Enclosing the natural occupation numbers of CaGa

CaGa has a bond of 3.14 Å, with z pointing from Ca to Ga. Ĥ is the Coulomb Hamiltonian of 5 electrons (46 more are frozen) in 8 orbitals: 12σ² 13σ² 6π¹ of Hartree–Fock (ROHF) in cc-pVTZ, and the 5 virtual combinations closest to the ANO-RCC-MB space. Its rounded integrals define a finite-basis problem, not the continuum one. Energies are in mEh, with totals counted from E(ROHF) = −2600.014 Eh. The spin-averaged Fock levels are 12σ −434 (84% on Ga), 13σ −194 (72% on Ca), 6π −72/21, 14σ 19 (54% on Ca), 7π 72/93 and 15σ 167 (58% on Ca). Percentages are uncertified weights of orbitals on atoms and, below, of vectors in excitations i → a of the ROHF determinant (only the largest are listed).

ψ is the lowest of 252 ²B₁ states (in C₂v), and n₁ ≥ … ≥ n₈ are the eigenvalues of its spin-summed one-electron density matrix. Given sharp floors L under its energy and β under the next level, bound them from the energies E and occupations of trial states φ: Ritz vectors in the Hartree–Fock determinant's Krylov spaces. Bounds are rounded outwards. Widths are taken from the printed bounds; other table entries, intermediate steps and diagnostics use unrounded values.

As an exception, sums of occupations come from their rounded bounds. The margin (±) from Weyl's inequality is rounded up.

The second ²B₁ level (66% 13σ → 14σ), rounded down, is β = 10. A verified Cholesky factorization of Ĥ − β plus a rank-one term proves that only ψ lies below it (this step needs the whole matrix, and is not timed below). A converged Temple bound gives L ≈ −49.2464. By Eckart, the angle between φ and ψ has sin²θ ≤ (E − L)/(β − L). Half of any orbital's occupation is a probability, sin²α, and no measurement separates two states by more than their angle, so α moves by at most θ. By min–max this holds for each n_k.

Krylov 4 lies 1.8733 above L, so θ ≤ arcsin √(1.8733/59.246) ≈ 0.1788. Its n₄ = 0.1150 has α = 0.2422, so ψ's lies between 2 sin²(0.2422 − θ) and 2 sin²(0.2422 + θ), in [0.008, 0.334]. Its n₂ = 1.8112 has α = 1.2585, so ψ's lies between 2 sin²(1.2585 − θ) and 2 sin²(1.2585 + θ), in [1.555, 1.965]. Weyl's inequality with the trace distance gives only n₄ = 0.1150 ± 0.356, which does not even prove it positive. The last column divides by the uncertified true n₄ = 0.163.
φ | dimension | ms to find φ | E − L | θ ≤ | true θ (uncertified) | n₂ of φ | of ψ | n₄ of φ | of ψ | width/n₄
ROHF | 1 | <0.1 | 49.2 | 1.15 | 0.42 | 2 | [0.337, 2] | 0 | [0, 1.663] | 10
Krylov 2 | 2 | 0.7 | 11.7 | 0.462 | 0.25 | 1.9192 | [1.240, 2] | 0.0513 | [0, 0.680] | 4.2
Krylov 4 | 4 | 1 | 1.87 | 0.179 | 0.12 | 1.8112 | [1.555, 1.965] | 0.1150 | [0.008, 0.334] | 2.0
Krylov 6 | 6 | 2 | 0.596 | 0.101 | 0.075 | 1.7790 | [1.638, 1.889] | 0.1436 | [0.057, 0.264] | 1.3
Krylov 8 | 8 | 2 | 0.143 | 0.0492 | 0.035 | 1.7715 | [1.705, 1.831] | 0.1599 | [0.110, 0.218] | 0.66
Krylov 12 | 12 | 3 | 0.00464 | 0.00886 | 0.0054 | 1.7717 | [1.760, 1.783] | 0.1621 | [0.152, 0.172] | 0.12
Krylov 16 | 16 | 3 | 0.000289 | 0.00221 | 0.0020 | 1.7719 | [1.7691, 1.7748] | 0.1623 | [0.1598, 0.1647] | 0.030

With Krylov 16's θ ≤ 0.00221:
occupation | φ's natural orbital | in φ | α | in ψ
n₁ | 99% 12σ | 1.9441 | 1.4029 | [1.9426, 1.9456]
n₂ | 99% 13σ | 1.7719 | 1.2263 | [1.7691, 1.7748]
n₃ | 99% 6π | 0.9870 | 0.7789 | [0.9825, 0.9915]
n₄ | 100% 14σ | 0.1623 | 0.2888 | [0.1598, 0.1647]
n₅ | 100% 6π | 0.0474 | 0.1546 | [0.0461, 0.0488]
n₆ | 99% 7π | 0.0403 | 0.1425 | [0.0390, 0.0416]
n₇ | 100% 7π | 0.0294 | 0.1214 | [0.0282, 0.0305]
n₈ | 100% 15σ | 0.0176 | 0.0938 | [0.0167, 0.0184]

The weak occupations, from n₄ on, add up to [0.289, 0.304], while 5 less the others gives [0.288, 0.306]. Between 0.02 and 1.98, a common rule for choosing active orbitals, lie n₁ to n₇, and provably no others. Lowering L by 0.1 would widen n₄ to [0.120, 0.210], by 1 to [0.050, 0.330] and by 10 to [0, 0.789].

Varying Ca–Ga, with new orbitals, Krylov 16 gives:
Ca–Ga | E − L | β − L | θ ≤ | n₂ of φ | of ψ | n₄ of φ | of ψ
2.70 Å | 0.000616 | 61 | 0.00319 | 1.7542 (13σ) | [1.7499, 1.7584] | 0.1852 (14σ) | [0.1815, 0.1890]
3.14 Å | 0.000289 | 59 | 0.00221 | 1.7719 (13σ) | [1.7691, 1.7748] | 0.1623 (14σ) | [0.1598, 0.1647]
3.70 Å | 0.000196 | 57 | 0.00186 | 1.7974 (13σ) | [1.7951, 1.7997] | 0.1149 (14σ) | [0.1132, 0.1167]
4.20 Å | 6.76×10⁻⁵ | 59 | 0.00108 | 1.8104 (13σ) | [1.8091, 1.8117] | 0.0848 (14σ) | [0.0839, 0.0857]

So n₄ falls at each step from 2.70 Å to 4.20 Å.